Ising model on the simple cubic lattice, with J₁, J₂, J₃, J₅ and h

The infinite simple cubic lattice consists of the integer points (x, y, z), with metric R² = x² + y² + z². Each site has a spin σ = ±1, and H = Σ J σᵢσⱼ − Σ h σᵢ, counting each pair once, with couplings labelled by symmetry class.

class | R² | example | pairs per site
1 | 1 | (0,0,0) to (1,0,0) | 3
2 | 2 | (0,0,0) to (1,1,0) | 6
3 | 3 | (0,0,0) to (1,1,1) | 4
5 | 5 | (0,0,0) to (2,1,0) | 12

Bound the ground-state energy per site, E₀, for (J₁, J₂, J₃, J₅, h) = (3, 1, −1, 1, 20), (12, 5, 1, −3, 70), (10, 4, 3, 1, 113), (−4, −1, 1, −1, 1) and (4, 1, 1, −1, 6).

With spatial averages M = ⟨σ⟩ and C = ⟨σᵢσⱼ⟩, the energy per site is E = 3J₁C₁ + 6J₂C₂ + 4J₃C₃ + 12J₅C₅ − hM. An inequality that holds in every state of a small cluster can be averaged over all the cluster's symmetry images. That makes it a linear constraint on these moments in any configuration, periodic or not. Below, a, b, c, … are the values on a cluster's sites, in order, and brackets give the classes of their pairs. Each step adds a constraint that the last optimum violates, and minimizes E again. The steps were picked from a wider search, with the final certificate known.

For (3, 1, −1, 1, 20), E = −20M + 9C₁ + 6C₂ − 4C₃ + 12C₅. Term by term, E ≥ −51 at the moments (M, C₁, C₂, C₃, C₅) = (1, −1, −1, 1, −1).
On the pair a (0,0,0), b (2,1,0) [in class 5], L₁ = ⟨(1−a)(1−b)⟩ = 1 − 2M + C₅ ≥ 0. It was −2 at the last optimum; now linear programming gives E ≥ −31 at (0, −1, −1, 1, −1).
On the right triangle a (0,0,0), b (1,0,0), c (0,1,0) [ab, ac in class 1; bc in 2], ⟨(a+b+c)²⟩ = 3 + 4C₁ + 2C₂ ≥ 1, as the sum is odd, so L₂ = 1 + 2C₁ + C₂ ≥ 0. It was −2; now E ≥ −22 at (0, 0, −1, 1, −1).
On (0,0,0), (2,1,0), (1,2,0) [bc in 2; ab, ac in 5], (a+b+c)² ≥ 1 gives L₃ = 1 + C₂ + 2C₅ ≥ 0. It was −2; now E ≥ −20 at (1/2, 0, −1, 1, 0).
On (0,0,0), (1,1,0) [in class 2], L₄ = ⟨(1−a)(1−b)⟩ = 1 − 2M + C₂ ≥ 0. It was −1; now E ≥ −59/3 at (1/3, −1/3, −1/3, 1, −1/3).
On a (−1,−1,0), b (0,0,0), c (1,0,0), d (0,1,0) [bc, bd in 1; ab, cd in 2; ac, ad in 5], ⟨(a+b+c+d−1)²⟩ = 5 − 8M + 4C₁ + 4C₂ + 4C₅ ≥ 1, so L₅ = 1 − 2M + C₁ + C₂ + C₅ ≥ 0. It was −2/3; now E ≥ −19 at (0, −1, 1, 1, −1).
On (0,0,0), (2,1,0), (1,0,1) [ac in 2; bc in 3; ab in 5], (a+b−c)² ≥ 1 gives L₆ = 1 − C₂ − C₃ + C₅ ≥ 0. It was −2; now E ≥ −15 at (1, −1, 1, 1, 1).
On (0,0,0), (1,0,0) [in class 1], L₇ = ⟨(1−a)(1−b)⟩ = 1 − 2M + C₁ ≥ 0. It was −2; now E ≥ −14 at (1/2, 0, 0, 1, 0).
The certificate is E + 14 = L₁ + (17/2)L₅ + (5/2)L₆ + (1/2)L₇ + (3/2)(1 − C₃), in which no term is negative. From above, a search of periodic cells suggests σ = −1 only at (0,0,0), with periods (1,1,1), (1,−1,1), (−1,1,1) (4-site cell). Per cell 6 of 12, 12 of 24, 0 of 16 and 24 of 48 pairs are antiparallel, which matches the optimum, so E₀ = −14.
Relative to the ordering energy (a uniformly random configuration’s energy minus this one’s), 14, the gap went 264%, 121%, 57%, 43%, 40%, 36%, 7.1%, 0, and dropping one constraint reopens it to 40% (L₅), 36% (L₆) or 7.1% (L₇). Dropping just L₁ costs nothing. For general couplings the multipliers are (h − 6J₁)/2 on L₁, (6J₁ + 12J₂ + 24J₅ − h)/4 on L₅, (6J₁ − 12J₂ + 24J₅ − h)/4 on L₆, (6J₁ − 12J₂ − 24J₅ + h)/4 on L₇ and (12J₂ + h − 6J₁ − 16J₃ − 24J₅)/4 on (1 − C₃). Varying h alone, the proof holds for 18 ≤ h ≤ 30. Below 18 the structure is beaten by σ = −1 only where y + z ≡ 0 mod 2 (2-site cell), with moments (0, −1/3, −1/3, 1, −1/3).

For (12, 5, 1, −3, 70), E = −70M + 36C₁ + 30C₂ + 4C₃ − 36C₅. With L₁ to L₇, E ≥ −256/3 at (1/3, −1/3, −1/3, −1, 1).
On the sites of L₅, ⟨(b+c+d−a−1)²⟩ = 5 − 4M + 4C₁ − 4C₅ ≥ 1, so L₈ = 1 − M + C₁ − C₅ ≥ 0. It was −2/3; now E ≥ −70 at (0, 0, −1, −1, 1).
On a (0,−1,0), b (−1,0,0), c (0,0,0), d (1,0,0), e (0,1,0), f (0,0,2) [ac, bc, cd, ce in 1; ab, ad, be, de in 2; ae, bd, cf in a further class 4, with R² = 4; af, bf, df, ef in 5], ⟨(a+b+c+d+e−2f−2)²⟩ = 13 − 12M + 8C₁ + 8C₂ − 16C₅ ≥ 1, so L₉ = 3 − 3M + 2C₁ + 2C₂ − 4C₅ ≥ 0. It was −3; now E ≥ −708/13 at (5/13, −3/13, −3/13, −1, 3/13).
On a (0,0,0), b (1,0,0), c (0,1,0), d (1,1,0), e (0,0,1), f (1,0,1) [ab, ac, ae, bd, bf, cd, ef in 1; ad, af, bc, be, ce, df in 2; cf, de in 3], ⟨(a+b+c+d+e+f−3)²⟩ = 15 − 36M + 14C₁ + 12C₂ + 4C₃ ≥ 1, so L₁₀ = 7 − 18M + 7C₁ + 6C₂ + 2C₃ ≥ 0. It was −64/13; now E ≥ −492/11 at (3/11, −5/11, −1/11, 9/11, 3/11).
On a (0,0,−1), b (0,−1,0), c (−1,0,0), d (0,0,0), e (1,1,0), f (1,0,1) [ad, bd, cd in 1; ab, ac, bc, de, df, ef in 2; ae, bf in 3; af, be, ce, cf in 5], ⟨(a+b+c+d−e−f−1)²⟩ = 7 − 4M + 6C₁ + 4C₂ − 4C₃ − 8C₅ ≥ 1, so L₁₁ = 3 − 2M + 3C₁ + 2C₂ − 2C₃ − 4C₅ ≥ 0. It was −20/11; now E ≥ −89/2 at (1/2, 0, 1/4, 1/4, 1/2).
The certificate is E + 89/2 = (9/4)L₇ + (3/2)L₈ + (17/2)L₉ + (17/8)L₁₀ + (1/8)L₁₁. Take σ = −1 only at (0,0,0), (2,1,0), (1,2,0), (1,0,1), (3,1,1), (0,2,1), (1,1,2), (0,1,3), with periods (2,2,2), (2,−2,2), (−2,2,2) (32-site cell). Per cell 48 of 96, 72 of 192, 48 of 128 and 96 of 384 pairs are antiparallel, which matches the optimum, so E₀ = −89/2.
Relative to the ordering energy, 89/2, the gap went 92%, 57%, 22%, 0.51%, 0, and dropping one constraint reopens it to 0.67% (L₇), 0.80% (L₈), 40% (L₉), 22% (L₁₀) or 0.51% (L₁₁). As C₂ = 1/4 − (13/8)L₇ + (1/4)L₈ − (1/4)L₉ + (3/16)L₁₀ + (3/16)L₁₁, any configuration within ε of E₀ has 1/4 − (13/18)ε ≤ C₂ ≤ 1/4 + (3/2)ε.

For (10, 4, 3, 1, 113), E = −113M + 30C₁ + 24C₂ + 12C₃ + 12C₅. With L₁ to L₁₁, E ≥ −59 at (1, 1, 1, −1, 1).
On (0,0,0), (1,1,1) [in class 3], L₁₂ = ⟨(1−a)(1−b)⟩ = 1 − 2M + C₃ ≥ 0. It was −2; now E ≥ −148/3 at (2/3, 1/3, 1/3, 1/3, 1/3).
On a (0,0,−1), b (0,−1,0), c (−1,0,0), d (0,0,0), e (1,1,0), f (1,0,1), g (0,1,1) [ad, bd, cd in 1; ab, ac, bc, de, df, dg, ef, eg, fg in 2; ae, bf, cg in 3; af, ag, be, bg, ce, cf in 5], ⟨(a+b+c+d+e+f+g−4)²⟩ = 23 − 56M + 6C₁ + 18C₂ + 6C₃ + 12C₅ ≥ 1, so L₁₃ = 11 − 28M + 3C₁ + 9C₂ + 3C₃ + 6C₅ ≥ 0. It was −2/3; now E ≥ −97/2 at (1/2, 0, 1/3, 0, 0).
The certificate is E + 97/2 = (9/2)L₁ + (91/8)L₇ + (17/8)L₁₀ + 4L₁₂ + (5/4)L₁₃. Take σ = −1 only at (0,0,0), with periods (1,0,1), (1,0,−1), (0,2,0) (4-site cell). Per cell 6 of 12, 8 of 24, 8 of 16 and 24 of 48 pairs are antiparallel, which matches the optimum, so E₀ = −97/2.
Relative to the ordering energy, 97/2, the gap went 22%, 1.7%, 0, and dropping one constraint reopens it to 0.77% (L₁), 3.9% (L₇), 7.7% (L₁₀), 11% (L₁₂) or 1.7% (L₁₃). The simpler choice of σ = −1 only where x + y − z ≡ 0 mod 3 (3-site cell) has moments (1/3, −1/3, 1/3, 0, 1/3), so the certificate's nonzero terms are L₁ = 2/3, L₁₀ = 2/3, L₁₂ = 1/3 and L₁₃ = 17/3, and it lies (9/2)·(2/3) + (17/8)·(2/3) + 4·(1/3) + (5/4)·(17/3) = 77/6 above the lower bound.

For (−4, −1, 1, −1, 1), E = −M − 12C₁ − 6C₂ + 4C₃ − 12C₅. With L₁ to L₁₃, E ≥ −34 at (0, 1, 1, −1, 1).
On the sites of L₆, (b+c−a)² ≥ 1 gives L₁₄ = 1 − C₂ + C₃ − C₅ ≥ 0. It was −2; now E ≥ −27 at (1, 1, 1, 1, 1).
The certificate is E + 27 = (1/2)L₁₂ + (7/2)L₁₄ + 12(1 − C₁) + (5/2)(1 − C₂) + (17/2)(1 − C₅). Take σ = +1 everywhere. Per cell 0 of 3, 0 of 6, 0 of 4 and 0 of 12 pairs are antiparallel, which matches the optimum, so E₀ = −27.
Relative to the ordering energy, 27, the gap went 26%, 0, and dropping one constraint reopens it to 26% (L₁₄). Dropping just L₁₂ costs nothing. For general couplings the multipliers are h/2 on L₁₂, (8J₃ − h)/2 on L₁₄, −3J₁ on (1 − C₁), (h − 12J₂ − 8J₃)/2 on (1 − C₂) and (h − 8J₃ − 24J₅)/2 on (1 − C₅). Varying h alone, the proof holds for 0 ≤ h ≤ 8.

For (4, 1, 1, −1, 6), E = −6M + 12C₁ + 6C₂ + 4C₃ − 12C₅. With L₁ to L₁₄, E ≥ −16 at (−1, 0, −1, −1, 1).
On the cube a (0,0,0), b (1,0,0), c (0,1,0), d (1,1,0), e (0,0,1), f (1,0,1), g (0,1,1), k (1,1,1) [ab, ac, ae, bd, bf, cd, cg, dk, ef, eg, fk, gk in 1; ad, af, ag, bc, be, bk, ce, ck, df, dg, ek, fg in 2; ak, bg, cf, de in 3], ⟨(a+b+c+d+e+f+g+k−1)²⟩ = 9 − 16M + 24C₁ + 24C₂ + 8C₃ ≥ 1, so L₁₅ = 1 − 2M + 3C₁ + 3C₂ + C₃ ≥ 0. It was −1; now E ≥ −59/4 at (−7/8, −1/4, −1/2, −1/2, 1).
On a (0,0,−1), b (−1,−1,0), c (0,0,0), d (1,0,0), e (0,1,0), f (−1,−1,1), g (1,0,1), k (0,1,1), add these lines, whose means follow the arrows:
  3ac + bf + dg + ek → 6C₁
  4gk + de − (ad + ae) − 3(cg + ck) → −3C₂
  3cf + ab + dk + eg → 6C₃
  −(bd + be) − 4(ag + ak + fg + fk) → −18C₅
  4af − (bg + bk + df + ef) → 0, in a further class 6, with R² = 6
Over 2⁸ states the least sum is −9, so L₁₆ = 3 + 2C₁ − C₂ + 2C₃ − 6C₅ ≥ 0. It was −4; now E ≥ −156/17 at (1/17, −11/17, 5/17, 3/17, 5/17).
On a (0,0,−2), b (0,0,−1), c (0,−2,0), d (0,−1,0), e (−2,0,0), f (−1,0,0), g (0,0,0), k (1,0,0), l (2,0,0), m (0,1,0), o (0,2,0), p (0,0,1), r (0,0,2), add:
  ab + bg + cd + dg + ef + fg + gk + gm + gp + kl + mo + pr → 12C₁
  −(ad + af + ak + am + bc + be + bl + bo + cf + ck + cp + de + dl + dr + em + ep + fo + fr + ko + kr + lm + lp + mr + op) → −24C₅
  2(bp + dm + fk) − (ag + cg + eg + gl + go + gr) → 0, in class 4
Over 2¹³ states the least sum is −12, so L₁₇ = 1 + C₁ − 2C₅ ≥ 0. It was −4/17; now E ≥ −1836/209 at (73/209, −23/209, 5/209, −9/209, 93/209).
On a (0,−1,0), b (0,0,0), c (2,0,0), d (0,1,0), e (0,0,1), f (1,0,1) [ab, bd, be, ef in 1; ae, bf, cf, de in 2; af, df in 3; ad, bc in 4; ac, cd, ce in 5], ⟨(a+b−c+d+e+f−1)²⟩ = 7 − 8M + 8C₁ + 4C₂ + 4C₃ − 6C₅ ≥ 1, so L₁₈ = 3 − 4M + 4C₁ + 2C₂ + 2C₃ − 3C₅ ≥ 0. It was −4/19; now E ≥ −668/77 at (3/11, −3/77, −1/11, −5/77, 37/77).
On a (1,0,−1), b (0,1,−1), c (1,1,−1), d (0,0,0), e (1,0,0), f (2,0,0), g (0,1,0), k (1,1,0), l (2,1,0), m (0,2,0), o (1,2,0), p (0,0,1), r (1,0,1), s (0,1,1), t (1,1,1), u (2,1,1), v (1,2,1), add:
  3(c + l + o) − 3(a + b + e + f + g + m + t + u + v) − 6(d + r + s) → −36M
  5(ae + bg + ef + gm + tu + tv) + 4(de + dg + er + gs + rt + st) + 2(ac + bc + fl + lu + mo + ov) → 66C₁
  6(af + bm + uv) + 4(ad + bd + fr + ms + ru + sv) + 3(ab + dr + ds + fu + mv + rs) + ce + cg + el + go + lt + ot − (cl + co + eg + et + gt + lo) − 2(ak + bk + fk + km + ku + kv) → 48C₂
  4kp + cd + lr + os − (dt + es + gr) → 4C₃
  −2(at + bt + em + ev + fg + gu) − 4(ap + bp + cr + cs + dl + do + fp + ls + mp + or + pu + pv) − 5(ao + bl + cu + cv + fo + lm) → −90C₅
  3(ar + bs + df + dm + rv + su) − 6(ct + eo + gl) → 0, in class 4
  am + au + bf + bv + fv + mu − (as + br + du + dv + fs + mr) → 0, in class 6
Over 2¹⁷ states the least sum is −52, so L₁₉ = 26 − 18M + 33C₁ + 24C₂ + 2C₃ − 45C₅ ≥ 0. It was −318/77; now E ≥ −1966/229 at (48/229, −75/229, 37/229, −19/229, 77/229).
The certificate is E + 1966/229 = (372/229)L₁₅ + (132/229)L₁₆ + (663/229)L₁₇ + (135/229)L₁₈ + (5/229)L₁₉. Take σ = −1 only where x + y − z ≡ 0 mod 3 (3-site cell). Per cell 6 of 9, 6 of 18, 6 of 12 and 12 of 36 pairs are antiparallel, and the moments are (1/3, −1/3, 1/3, 0, 1/3), so −1966/229 ≤ E₀ ≤ −8. The gap, (372/229)·(1/3) + (5/229)·2 = 134/229, comes from L₁₅ = 1/3 and L₁₉ = 2. The search did not close it.
Relative to the ordering energy, 8, the gap went 100%, 84%, 15%, 9.8%, 8.4%, 7.3%, and dropping one constraint widens it to 27% (L₁₅), 15% (L₁₆), 12% (L₁₇), 9.3% (L₁₈) or 8.4% (L₁₉). The simpler choice of σ = −1 only where z ≡ 0 mod 2 (2-site cell) has moments (0, 1/3, −1/3, −1, 1/3), so the certificate's nonzero terms are L₁₇ = 2/3, L₁₈ = 2/3 and L₁₉ = 12, and it lies (663/229)·(2/3) + (135/229)·(2/3) + (5/229)·12 = 592/229 above the lower bound.

The searches whose results were kept took 3 s.